A sum of squares for an Ising–XXZ model on a graph of seven sites and eight bonds

Each site has a spin ½ with Pauli matrices X, Y, Z, and a string is a product of these. Enclose the lowest eigenvalue E₀ of
  (a) H = −2Z₁Z₂ − Z₁Z₃ − 2Z₂Z₄ − Z₃Z₅ − Z₃Z₆ − Z₄Z₇ − Z₅Z₇ − Z₆Z₇ + 4X₃X₆ + 4Y₃Y₆ + 4X₅X₇ + 4Y₅Y₇
  (b) H = −Z₁Z₂ − Z₁Z₃ − Z₂Z₄ − Z₃Z₅ − Z₃Z₆ − Z₄Z₇ − Z₅Z₇ − Z₆Z₇ + 2X₃X₆ + 2Y₃Y₆ + 2X₅X₇ + 2Y₅Y₇

Bounds are rounded outwards (lower ones down, upper ones up). Unless stated otherwise, percentages come from the rounded numbers as printed.

(a) Giving each term its own lowest eigenvalue, E₀ ≥ −26. The aim is to write the energy as a constant plus squares A†A, whose means cannot be negative. H is unchanged by the site permutation (1 4)(3 7)(5 6). Average the ground state over the group that this generates, and write ≃ between operators that then have equal means. Then H ≃ −4Z₁Z₂ − 2Z₁Z₃ − 2Z₃Z₅ − 2Z₃Z₆ + 8X₃X₆ + 8Y₃Y₆. In A†A, two strings with real coefficients leave a cross term only if they commute, and a relative factor i reverses that. Take
  A₁ = 8 − Z₄Z₇ − Z₆Z₇ + 4X₅X₇ + 4Y₅Y₇
    A₁² = 98 − 16Z₄Z₇ − 16Z₆Z₇ + 64X₅X₇ + 64Y₅Y₇ + 2Z₄Z₆ − 32Z₅Z₇ ≃ 98 − 16Z₁Z₃ − 16Z₃Z₅ + 64X₃X₆ + 64Y₃Y₆ + 2Z₁Z₅ − 32Z₃Z₆
Let W = A₁², and compare it with the energy term by term:
operator | coefficient in W | in 8H
Z₁Z₂ | 0 | −32
Z₁Z₃ | −16 | −16
Z₃Z₅ | −16 | −16
Z₃Z₆ | −32 | −16
X₃X₆ | 64 | 64
Y₃Y₆ | 64 | 64
Z₁Z₅ | 2 | 0
1 | 98 | 0
So 8H ≃ W − 98 − 32Z₁Z₂ + 16Z₃Z₆ − 2Z₁Z₅. As ⟨W⟩ ≥ 0 and no string's mean exceeds 1 in size, E₀ ≥ (−98 − 32 − 16 − 2)/8 = −37/2 = −18.5.

For an upper bound, take the uniform mixture with Z₁Z₂ = Z₂Z₄ = 1, X₃X₆ = Y₃Y₆ = X₅X₇ = Y₅Y₇ = −1. Only products of the fixed strings have nonzero means, so ⟨Z₁Z₃⟩ = ⟨Z₃Z₅⟩ = ⟨Z₄Z₇⟩ = ⟨Z₆Z₇⟩ = 0, ⟨Z₃Z₆⟩ = ⟨Z₅Z₇⟩ = −1. This gives ⟨H⟩ = −2 − 2 + 1 + 1 + 4·(−1) + 4·(−1) + 4·(−1) + 4·(−1) = −18.

Hence −18.5 ≤ E₀ ≤ −18, a gap of 2.8% of the trial energy's depth below the spectrum's mean (at 0). Numerically (uncertified) E₀ ≈ −18.2210, so the lower bound has 56% of the slack.

(b) Term by term, E₀ ≥ −16. Average as before. Then H ≃ −2Z₁Z₂ − 2Z₁Z₃ − 2Z₃Z₅ − 2Z₃Z₆ + 4X₃X₆ + 4Y₃Y₆. Take
  A₁ = 4 − Z₄Z₇ − Z₆Z₇ + 2X₅X₇ + 2Y₅Y₇
    A₁² = 26 − 8Z₄Z₇ − 8Z₆Z₇ + 16X₅X₇ + 16Y₅Y₇ + 2Z₄Z₆ − 8Z₅Z₇ ≃ 26 − 8Z₁Z₃ − 8Z₃Z₅ + 16X₃X₆ + 16Y₃Y₆ + 2Z₁Z₅ − 8Z₃Z₆
  A₂ = Z₁Z₂ − Z₁Z₄
    A₂² = 2 − 2Z₂Z₄ ≃ 2 − 2Z₁Z₂
  A₃ = Z₁Z₆ − Z₅Z₆
    A₃² = 2 − 2Z₁Z₅
Let W = A₁² + 4A₂² + A₃²:
operator | in W | in 4H
Z₁Z₂ | 4·(−2) = −8 | −8
Z₁Z₃ | −8 | −8
Z₃Z₅ | −8 | −8
Z₃Z₆ | −8 | −8
X₃X₆ | 16 | 16
Y₃Y₆ | 16 | 16
Z₁Z₅ | 2 − 2 = 0 | 0
1 | 26 + 4·2 + 2 = 36 | 0
So 4H ≃ W − 36. As ⟨W⟩ ≥ 0, E₀ ≥ −9.

For an upper bound, start from the uniform mixture with Z₁Z₂ = Z₂Z₄ = 1, X₃X₆ = Y₃Y₆ = X₅X₇ = Y₅Y₇ = −1. With c = cos θ and s = sin θ, U = exp(iθG/2) has U†PU = cP + i·sPG if P anticommutes with G. Apply U in turn for
  G = Y₅Z₆X₇, c₁ = 24/25, s₁ = 7/25
  G = Z₄Y₅X₇, c₂ = 40/41, s₂ = 9/41
Only products of the fixed strings have nonzero means in the starting state, so ⟨Z₁Z₂⟩ = ⟨Z₂Z₄⟩ = 1, ⟨Z₁Z₃⟩ = 0, ⟨Z₃Z₅⟩ = ⟨Z₆Z₇⟩ = s₁c₂ = 56/205, ⟨Z₃Z₆⟩ = ⟨Z₅Z₇⟩ = −1, ⟨Z₄Z₇⟩ = c₁s₂ = 216/1025, ⟨X₃X₆⟩ = ⟨Y₃Y₆⟩ = −c₁ = −24/25, ⟨X₅X₇⟩ = ⟨Y₅Y₇⟩ = −c₁c₂ = −192/205. This gives ⟨H⟩ = −1 − 1 − 56/205 + 1 − 216/1025 + 1 − 56/205 + 2·(−24/25) + 2·(−24/25) + 2·(−192/205) + 2·(−192/205) = −8552/1025 ≤ −8.3434.

Hence −9 ≤ E₀ ≤ −8.3434, a gap of 7.9% of the trial energy's depth below the spectrum's mean (at 0). Numerically E₀ ≈ −8.3941, so the lower bound has 92% of the slack. Of the unrounded lower bound's slack in the ground state, in shares rounded to add up, the squares in turn hold 5%, 0%, 95%.